Stretching zero-point energy of dibromoborane

Consider the 3 bonds of dibromoborane (SMILES BrBBr), leaving out all other motion: 1 and 2 are B–Br (1.903 Å, a = 1.56 Å⁻¹); 3 is B–H (1.179 Å, a = 1.69 Å⁻¹). With Δrᵢ a bond's extension and aᵢ its Morse parameter, let xᵢ = aᵢΔrᵢ ∈ ℝ, pᵢ = −i∂/∂xᵢ and yᵢ = 1 − exp(−xᵢ). Wilson's kinetic matrix and B3LYP/def2-TZVPP force constants, rounded and without couplings under 0.4%, give symmetric matrices g and f. In cm⁻¹, H = p·gp + y·fy, with

p·gp = 4.25(p₁² + p₂²) + 52.1p₃² − 3.9(p₁p₂ + p₁p₃ + p₂p₃),
y·fy = 30900(y₁² + y₂²) + 35400y₃² + 7600y₁y₂ + 1200(y₁y₃ + y₂y₃).

Bound its lowest eigenvalue E. All claims are about this model, not about experiment.

Bounds, including any figure marked "at least", are rounded outwards (lower ones down, upper ones up); within lower bounds, ε and d·η/2 are rounded up, and the bonds' energies down, while the full N is shrunk slightly. The percentages below come from the printed numbers.

Uncoupled, each bond would be a Morse oscillator with energy √(gᵢᵢfᵢᵢ) − gᵢᵢ/4, in all 2·361.325 + 1345.040 = 2067.690. Since |2gᵢⱼpᵢpⱼ| ≤ ε(gᵢᵢpᵢ² + gⱼⱼpⱼ²) for ε = |gᵢⱼ|/√(gᵢᵢgⱼⱼ), and likewise for f, paying for the cross terms leaves the shares (0.409, 0.409, 0.736) of the gᵢᵢ and (0.858, 0.858, 0.962) of the fᵢᵢ. So E ≥ 2·214.23 + 1133.15 = 1561.61, and with one quantum in bond 1 the next level is at least 1987.49.

Completing a square with any vector field F(x) gives p·gp ≥ div F − F·g⁻¹F. Take F = N(y − η) for a matrix N with diagonal d, so that div F = Σdᵢ(1 − yᵢ), and put η = f⁻¹d/2. What remains is a quadratic form, and

E ≥ tr N − d·η/2 whenever f − Nᵀg⁻¹N ⪰ 0.

For N = diag(229.8, 229.8, 1242.8) that matrix has the pivots 14400, 13200, 7.72, and E ≥ 1702.4 − 11.54. The choice N = √(gf) makes the matrix vanish. Its trace is half the sum of the harmonic frequencies 546.6, 819.8, 2716.5, which before their rounding is at least 2041.41. It has d = (342.45, 342.45, 1356.52) and η = (0.00461, 0.00461, 0.0190), whose unrounded values give d·η/2 ≤ 14.47. A rounded version that passes the test exactly is N = [342.44, −67.46, −41.46; −67.46, 342.44, −41.46; −22.31, −22.31, 1356.51], which gives 2026.92.

From above, take the product of exp(−bᵢ(1 − mᵢ)xᵢ + bᵢyᵢ), with b = (85.27, 85.27, 26.07) and means ⟨y⟩ = m = (0.00489, 0.00489, 0.019). Its energy is 1026.85 (kinetic) + 1026.65 (variances) + 14.66 (m·fm). Ritz's method multiplies it by polynomials in y. Each distance below is to the best opposite bound, 2026.94 or 2027.06, relative to the anharmonic correction 14.47.

method | bound | distance | time
N diagonal | ≥ 1690.86 | 2320% | 20 ms
N full (9 entries) | ≥ 2026.94 | 0.83% | 3 ms
degree 0 (1 function) | ≤ 2068.2 | 285% | 20 ms
degree 2 (10 functions) | ≤ 2029.7 | 19% | 20 ms
degree 4 (35 functions) | ≤ 2027.24 | 2.1% | 20 ms
degree 6 (84 functions) | ≤ 2027.07 | 0.90% | 20 ms
degree 8 (165 functions) | ≤ 2027.06 | 0.83% | 30 ms

Temple's inequality cannot start, since 1987.49 is 39.6 below the trial energy. So 2026.94 ≤ E ≤ 2027.06 for dibromoborane, and the uncoupled value is too high by at least 40.

Forcing some entries of N to zero, and maximizing its trace again, shows what the 2 kinds of pair with the largest |NᵢⱼNⱼᵢ| are worth; the loss is the fall in the lower bound. Couplings are relative to the geometric mean of the diagonal, and the correlation of the y's is the Ritz state's.

pairs | bonds | in g | in f | correlation | loss
(1,2) | B–Br, B–Br | −0.459 | 0.123 | −0.309 | 130
(1,3) (2,3) | B–Br, B–H | −0.131 | 0.018 | −0.062 | 150

For other masses, recalculate the full N, and the Ritz value at degree 8 with b and m adapted to the new g. A deuteron on bond 3 makes g₃₃ = 28.23 and 1668.28 ≤ E ≤ 1668.41.

Gaps and ratios use the printed bounds unless stated. Intermediate decimals and uncertified values are each rounded from full precision. The final lower bound is that of the full N, kept to eight decimals. The rounded N that is printed proves less.